Bounds on the strength of the ³B₁ → ³A₂ line of triplet H₂CMg

H₂CMg is planar (yz), with C–Mg in that order along the twofold axis z. It has C–H = 1.10 Å, C–Mg = 2.09 Å and ∠HCMg = 125°. Ĥ is the Coulomb Hamiltonian of 8 electrons (12 more are frozen) in 8 orbitals: 5a₁² 2b₂² 6a₁² 7a₁¹ 2b₁¹ of Hartree–Fock (ROHF) in cc-pVDZ, and the lowest 3 of the 5 virtual combinations closest to the ANO-RCC-MB space. Its rounded integrals define a finite-basis problem, not the continuum one. Energies are in mEh, with totals counted from E(ROHF) = −238.566 Eh. The spin-averaged Fock levels are 5a₁ −825 (57% on C), 2b₂ −512 (54% on C), 6a₁ −400 (68% on C), 7a₁ −106 (95% on Mg), 2b₁ −85 (91% on C), 3b₂ 85 (99% on Mg), 3b₁ 123 (91% on Mg) and 8a₁ 273 (71% on Mg). Percentages are uncertified weights of orbitals on sets of like atoms and, below, of vectors in excitations i → a of the ROHF determinant (only the largest are listed). The active orbitals are then relaxed to minimize the mean energy of the two states below (CASSCF), and keep their names.

ψ₀ is the lowest of 592 ³B₁ states and ψ₁ the lowest of 584 ³A₂ states (in C₂v), ω above it. Bound T = |⟨ψ₁|Σy|ψ₀⟩|, with the sum over electrons, in bohr, and this component's oscillator strength f = ⅔ωT² (ω in Eh), given sharp floors under the next level of each symmetry. The trial pairs φ₀, φ₁ start from the determinant with ROHF's occupations and its best combination of single excitations (rank 0/1), and are improved by configuration interaction up to the given excitation ranks. Bounds are rounded outwards. Widths are taken from the printed bounds; other table entries, intermediate steps and diagnostics use unrounded values.

As an exception, the bounds on f come from the printed ones on T and ω. The sines s₀ and s₁ and the margin e are rounded up, and the percentage after “at least” down.

ψ₁ is 90% 7a₁ → 3b₂ and 6.7% 6a₁ → 3b₂. The second levels, rounded down and proved by untimed Cholesky factorizations, are β = 145 for ³B₁ (82% 6a₁ → 7a₁) and 190 for ³A₂ (86% 6a₁ → 3b₂). Filling the highest eigenvalues of y in these orbitals, 1.94, 1.22, 0, 0 and 0, with 8 electrons gives ‖Σy‖ ≤ 6.4.

A trial state with mean energy E and spread σ is within an angle tan θ ≤ σ/(β − E) of its target; call the resulting sines s₀ and s₁. Let t = |⟨φ₁|Σy|φ₀⟩|, and let Δ_j = √(‖Σy φ_j‖² − t²) be the size of whatever else the operator makes of φ_j. Splitting each ψ along and across its φ, Cauchy–Schwarz puts T within e = s₁Δ₀ + s₀Δ₁ + s₀s₁‖Σy‖ of t cos θ₀ cos θ₁.

At rank 2/3, tan θ₀ ≤ 19.55/(145 + 26.16) and tan θ₁ ≤ 13.12/(190 − 73.60), so s₀ = 0.114 and s₁ = 0.113. There t = 1.411, Δ₀ = 1.46 (84% 6a₁ → 3b₂ and 5.7% 7a₁ → 3b₂) and Δ₁ = 0.862 (64% 6a₁ 7a₁ → 3b₂² and 13% 7a₁ → 8a₁). So e = 0.113×1.46 + 0.114×0.862 + 0.114×0.113×6.4 ≈ 0.35, and T lies between 0.9873×1.411 − e and 1.411 + e, in [1.04, 1.76]. Temple's corrections σ²/(β − E) are 2.23 and 1.48, which put ω in [98.2, 102.0] about E₁ − E₀ = 99.76.
trial pair | dimensions | ms | t | Δ₀ | Δ₁ | s₀ | s₁ | T | ω | f
rank 0/1 | 1/11 | 0.3 | 1.547 | 1.35 | 0.868 | 0.785 | 0.912 | [0, 8.1] | [−310, 332] | ≤ 15
rank 2/3 | 91/285 | 5 | 1.411 | 1.46 | 0.862 | 0.114 | 0.113 | [1.04, 1.76] | [98.2, 102.0] | [0.07, 0.22]
rank 3/4 | 288/497 | 21 | 1.406 | 1.46 | 0.869 | 0.0491 | 0.0443 | [1.28, 1.53] | [99.67, 100.32] | [0.108, 0.157]
rank 4/5 | 502/579 | 38 | 1.406 | 1.45 | 0.869 | 0.00689 | 0.00167 | [1.397, 1.415] | [99.927, 99.936] | [0.1300, 0.1334]
rank 5/6 | 582/584 | 44 | 1.406 | 1.45 | 0.870 | 0.000220 | <10⁻⁷ | [1.40542, 1.40581] | [99.928, 99.929] | [0.131585, 0.131660]

At rank 4/5, 71% of e comes from the lower state's angle alone; the upper state is 116 below its β, and the lower one 171. At rank 5/6, where one trial state is all but exact, T's interval, of first order in the errors, is 0.028% of its middle wide, while ω's, of second order, is 0.0010%. This space has no diffuse or outer correlating orbitals, so the real line can lie far from the model's. The starting pair gives f = 0.165, at least 25% too high.

Varying C–Mg, with new orbitals, rank 5/6 gives (omitting any geometry where the exact T or ω is too small, or ψ₁ is far from the starting φ₁):
C–Mg | upper state | s₀ | s₁ | T | ω
1.80 Å | 93% 7a₁ → 3b₂ | 0.000176 | <10⁻⁷ | [1.56590, 1.56620] | [98.501, 98.502]
2.09 Å | 90% 7a₁ → 3b₂ | 0.000220 | <10⁻⁷ | [1.40542, 1.40581] | [99.928, 99.929]
2.40 Å | 80% 7a₁ → 3b₂ and 14% 6a₁ → 3b₂ | 0.000326 | <10⁻⁷ | [1.12654, 1.12711] | [98.097, 98.098]

So T falls at each step from 1.80 Å to 2.40 Å. The energy ω is higher at 2.09 Å than at any other value shown.